Moment hierarchy for the spin-1/2 anisotropic XY model in a field on the simplex-decorated square-octagon lattice, J = (1, 1, 1, 1), η = 0.5, h = 1

Spins 1/2 with Pauli matrices X, Y, Z sit on the infinite square-octagon lattice with every site replaced by a fully connected group of sites, one for each of its bonds. Its 2D cell has twelve sites (A1 to A4, B1 to B8), and A4(0,−1) is A4 shifted by (0,−1) cells. Each cell's 18 bonds form four symmetry classes:
class 1, J₁ = 1: A1–B1, A1–B3, A2–B2, A2–B4, A3–B6, A3–B8, A4–B5, A4–B7 (making three-site paths)
class 2, J₂ = 1: B1–B3, B2–B4, B5–B7, B6–B8 (making dimers)
class 3, J₃ = 1: B1–B2, B3–B6, B4–B5, B7–B8 (making dimers)
class 4, J₄ = 1: A1–A4(0,−1), A2–A3(1,0) (making dimers)
H = Σ J (XᵢXⱼ + η YᵢYⱼ) − h Σ Zᵢ counts each bond once, with η = 0.5 and h = 1. Bound the ground-state energy per site, e.

Bounds and proved ranges are rounded outwards (lower ends down, upper ends up). Gaps and percentages come from the printed numbers.

Let x₁, x₂, x₃, x₄ be the means of ⟨XX⟩ over each class, y₁, y₂, y₃, y₄ those of ⟨YY⟩ over each class and m(A), m(B) those of ⟨Z⟩ over each letter's sites. Then e = (2/3)x₁ + (1/3)x₂ + (1/3)x₃ + (1/6)x₄ + (1/3)y₁ + (1/6)y₂ + (1/6)y₃ + (1/12)y₄ − (1/3)m(A) − (2/3)m(B). Let each bond take the field (1/3)|J| from an A site and (1/3)|J| from a B site. One bond splits into blocks with ZZ = −1 and 1, with levels −1.5, 1.5, −5/6, 5/6. Term by term, e ≥ −(3/2) × 1.5 = −2.2500.

Any state bounds e from above. These repeat a unit along the given cell vectors, perhaps with commuting or disjoint gates on top, so that interval arithmetic can evaluate them on the infinite lattice.
optimized unit | repeated by | e ≤
twelve unentangled spins | (1,0) (0,1) | −1.1750
twelve spins with 18 commuting gates exp(−iθSᶻSᶻ), one a bond, in local axes | (1,0) (0,1) | −1.1869
one 12-site cluster | (1,0) (0,1) | −1.2006
two 12-site clusters joined by four 4-site gates | (1,1) (1,−1) | −1.2030

The matrix ⟨P†Q⟩ over any list of operators is positive semidefinite in every state. A ground state averaged over symmetries keeps its energy, so entries can be equated under translations and 8 point operations, and many vanish or coincide by spin symmetries and time reversal. Optimizing over the remaining entries, or moments, is a semidefinite program, whose dual certificate is verified in interval arithmetic. Lists are centred on A1 and B1, with 1 included, and reach is the sum of an operator's sites' distances from the centre, in bonds. For example, with A1, B1, A4(0,−1), B3 as sites 0 to 3, the matrix's real part includes
P \ Q | X₀ | X₁ | X₂ | iZ₀Y₂ | iZ₀Y₃
X₀ | 1 | x₁ | x₄ | y₄ | y₁
X₁ | x₁ | 1 | ⟨X₁X₂⟩ | 0 | 0
X₂ | x₄ | ⟨X₁X₂⟩ | 1 | −⟨Z₀Z₂⟩ | 0
iZ₀Y₂ | y₄ | 0 | −⟨Z₀Z₂⟩ | 1 | ⟨Y₂Y₃⟩
iZ₀Y₃ | y₁ | 0 | 0 | ⟨Y₂Y₃⟩ | 1

rung | operators added (how many at each centre) | moments | e ≥ | relative gap to −1.2030 | seconds
1 | X, Y, Z to reach 1 (12+12); H's own bond strings to reach 1 (6+6) | 39 | −1.3881 | 15% | <0.1
2 | X, Y, Z to reach 2 (24+24); H's own bond strings to reach 4 (18+18) | 221 | −1.3428 | 12% | <0.1
3 | other Pauli strings on bonds to reach 3 (56+56) | 644 | −1.2369 | 2.8% | 0.3
4 | products of spins two steps apart to reach 2 (54+54) | 1094 | −1.2294 | 2.2% | 0.9
5 | three-spin products to reach 2 (81+81) | 1397 | −1.2263 | 1.9% | 2
6 | products of spins two steps apart to reach 3 (72+72); three-spin products to reach 4 (243+243) | 4481 | −1.2235 | 1.7% | 22
Three-spin products live on connected triples.

Starting from rung 5's −1.2263, each group of operators is either dropped or extended by one shell, and the extensions' gains were used to choose rung 6:
operators | e ≥ if dropped | next reach (how many) | moments | e ≥ if extended
X, Y, Z | −1.2275 | 3 (42+42) | 1927 | −1.2261
H's own bond strings | −1.2277 | 5 (30+30) | 1984 | −1.2257
other Pauli strings on bonds | −1.2296 | 4 (63+63) | 1591 | −1.2262
products of spins two steps apart | −1.2284 | 3 (72+72) | 1709 | −1.2256
three-spin products | −1.2294 | 3 (189+189) | 1805 | −1.2251
Dropping other Pauli strings on bonds costs most, 0.0033 or 14% of that rung's gap. Of the extensions that were run, that of three-spin products gains most, 0.0012 or 5.2% of that rung's gap.

Rung 6 raises the −2.2500 found by hand to −1.2235, with a separate certificate that isn't printed. So −1.2235 ≤ e ≤ −1.2030, which is 0.0280 to 0.0485 below the unentangled state's −1.1750. Diagonalizing 12 sites with periods (1,0) (0,1) gives an uncertified −1.2085. Minimizing and maximizing a mean under rung 5 and e ≤ −1.2030 bounds it too.
symmetry-averaged mean | rung 6, uncertified | best trial state | proved range
x₁ | −0.275 | −0.169 | −0.652 to 0.012
x₂ | −0.275 | −0.457 | −0.813 to 0.492
x₃ | −0.625 | −0.677 | not run
x₄ | −0.625 | −0.455 | not run
y₁ | −0.145 | −0.027 | not run
y₂ | −0.145 | −0.229 | not run
y₃ | −0.258 | −0.267 | not run
y₄ | −0.258 | 0.082 | not run
m(A) | 0.499 | 0.745 | not run
m(B) | 0.499 | 0.456 | 0.189 to 0.835
XX on A1–B2 (2 steps) | 0.244 | not run | −0.098 to 0.658
XX on A1–B5(0,−1) (2 steps) | 0.244 | not run | −0.033 to 0.654
XX on A1–B4 (3 steps) | −0.080 | not run | −0.770 to 0.703
XX on A1–B4(0,−1) (3 steps) | −0.210 | not run | not run
XX on A1–B5 (4 steps) | 0.073 | not run | not run

At other values of h, rung 5 and a state with commuting gates, its repeating unit and angles chosen afresh for each row, give these bounds, beside some of the rung's uncertified means:
h | e ≥ | e ≤ | relative gap | m(A) | m(B) | XX on A1–B2
0.25 | −1.0548 | −0.9719 | 8.5% | 0.03 | 0.03 | 0.28
0.5 | −1.0753 | −0.9988 | 7.7% | 0.14 | 0.14 | 0.27
0.75 | −1.1296 | −1.0608 | 6.5% | 0.30 | 0.30 | 0.25
1.25 | −1.3764 | −1.3555 | 1.5% | 0.65 | 0.65 | 0.23
1.5 | −1.5730 | −1.5555 | 1.1% | 0.92 | 0.92 | 0.14
2 | −2.0473 | −2.0377 | 0.47% | 0.97 | 0.97 | 0.07